Effective mass along ∇x from the ground state's density, in a hexagonal lattice with space group P6₃/mmc

In the infinite continuum, H = −∇² + (∇²√ρ)/√ρ has ground state √ρ, where

ρ = 1 + 0.3 C₁
C₁ = [sin x − sin y − sin(x − y)] sin z

The coordinates are the phases of the reciprocal basis vectors, in which ∇² = ∂x² + ∂x∂y + ∂y² + 1.5∂z². For small k along ∇x the lowest band is φ|k|². Bound φ = m/m*, which is also a mean-field condensate's superfluid fraction at this density.

Bounds are rounded outwards (lower ones down, upper ones up). Percentages come from the printed numbers.

For periodic u, the state √ρ exp(iκ(x + u)) has energy κ²J, where J = ⟨ρ|∇(x + u)|²⟩ is a mean over the cell. The best u is exact to order κ², so φ = min J. Subdividing the cell proves 0.22 ≤ ρ ≤ 1.78, so φ ≥ 0.22. By Cauchy–Schwarz, any conserved current also gives a lower bound. A uniform one gives φ ≥ 1/⟨1/ρ⟩ ≥ 0.91. At fixed x, ρ averages to 1, so no u(x) improves on φ ≤ 1.

Any u has a residual r = ∇·ρ∇(x + u), and correcting it would lower J by exactly ⟨r (−∇·ρ∇)⁻¹ r⟩. Replacing ρ there by its extremes puts the minimum between J − R/0.22 and J − R/1.78, where R = ⟨r (−∇²)⁻¹ r⟩. These twelve waves are needed, with −∇²f = tf:

wave | t | mean square
f₁ = cos x sin z | 2.5 | 1/4
f₂ = cos y sin z + cos(x − y) sin z | 2.5 | 1/2
f₃ = sin x | 1 | 1/2
f₄ = sin y + sin(x − y) | 1 | 1
f₅ = sin(2x − y) + sin(x + y) | 3 | 1
f₆ = sin 2x | 4 | 1/2
f₇ = sin 2y + sin(2x − 2y) | 4 | 1
f₈ = sin x cos 2z | 7 | 1/4
f₉ = sin y cos 2z + sin(x − y) cos 2z | 7 | 1/2
f₁₀ = sin(2x − y) cos 2z + sin(x + y) cos 2z | 9 | 1/2
f₁₁ = sin 2x cos 2z | 10 | 1/4
f₁₂ = sin 2y cos 2z + sin(2x − 2y) cos 2z | 10 | 1/2

∇x·∇C₁ = f₁ − 0.5 f₂. So u = 0 has r = 0.3 f₁ − 0.15 f₂ and R = 0.3²×(1/4)/2.5 + 0.15²×(1/2)/2.5 ≈ 0.01350, giving 0.938 ≤ φ ≤ 0.993. Next vary u in f₁ and f₂.

−∇·(C₁∇f₁) = (1/8) f₄ − (3/8) f₅ + (1/2) f₆ − (7/8) f₉ + (9/8) f₁₀ − (5/4) f₁₁
−∇·(C₁∇f₂) = −(1/4) f₃ + (1/8) f₄ + (3/8) f₅ − (1/2) f₇ + (7/4) f₈ − (7/8) f₉ − (9/8) f₁₀ + (5/4) f₁₂

With coefficients c₁ and c₂, J = 1 − 0.15 c₁ + 0.15 c₂ + 0.625 c₁² + 1.25 c₂². Near its minimum, u = 0.12 f₁ − 0.06 f₂ has J ≈ 0.98650 and
r = −0.0045 f₃ − 0.00225 f₄ + 0.02025 f₅ − 0.018 f₆ − 0.009 f₇ + 0.0315 f₈ + 0.01575 f₉ − 0.06075 f₁₀ + 0.045 f₁₁ + 0.0225 f₁₂.
Then R ≈ 0.00054675 (its largest parts being 38% from f₁₀, 25% from f₅ and 9.3% from f₁₁), so 0.9840 ≤ φ ≤ 0.9862. The best u has the symmetry of ∇x·∇ρ, and all such waves up to a cutoff give:

symmetrized waves in u | J ≤ | φ ≥ | φ ≤ | width/(1 − φ) | time
5 with t ≤ 2.5 | 0.9865 | 0.9840 | 0.9862 | 16% | 2 ms
12 with t ≤ 5.5 | 0.9863 | 0.9846 | 0.9861 | 11% | 1 ms
27 with t ≤ 10.5 | 0.98589 | 0.98576 | 0.98587 | 0.78% | 1 ms
65 with t ≤ 20.5 | 0.985853 | 0.985836 | 0.985851 | 0.11% | 5 ms
144 with t ≤ 37.5 | 0.9858482 | 0.9858465 | 0.9858480 | 0.011% | 8 ms
320 with t ≤ 65.5 | 0.98584770 | 0.98584759 | 0.98584769 | 0.00071% | 20 ms

So 1.01435547 ≤ m*/m ≤ 1.01435558. Second order in ρ − 1 gives 1 − 0.01350, which is provably too high, by about 4.6% of 1 − φ. Along ∇z, φ lies in [0.9563, 0.9564], so that direction is heavier.

Changing the modulation gives:

ρ | second order | certified φ
1 + 0.15 C₁ | 0.9966 | [0.9965, 0.9966]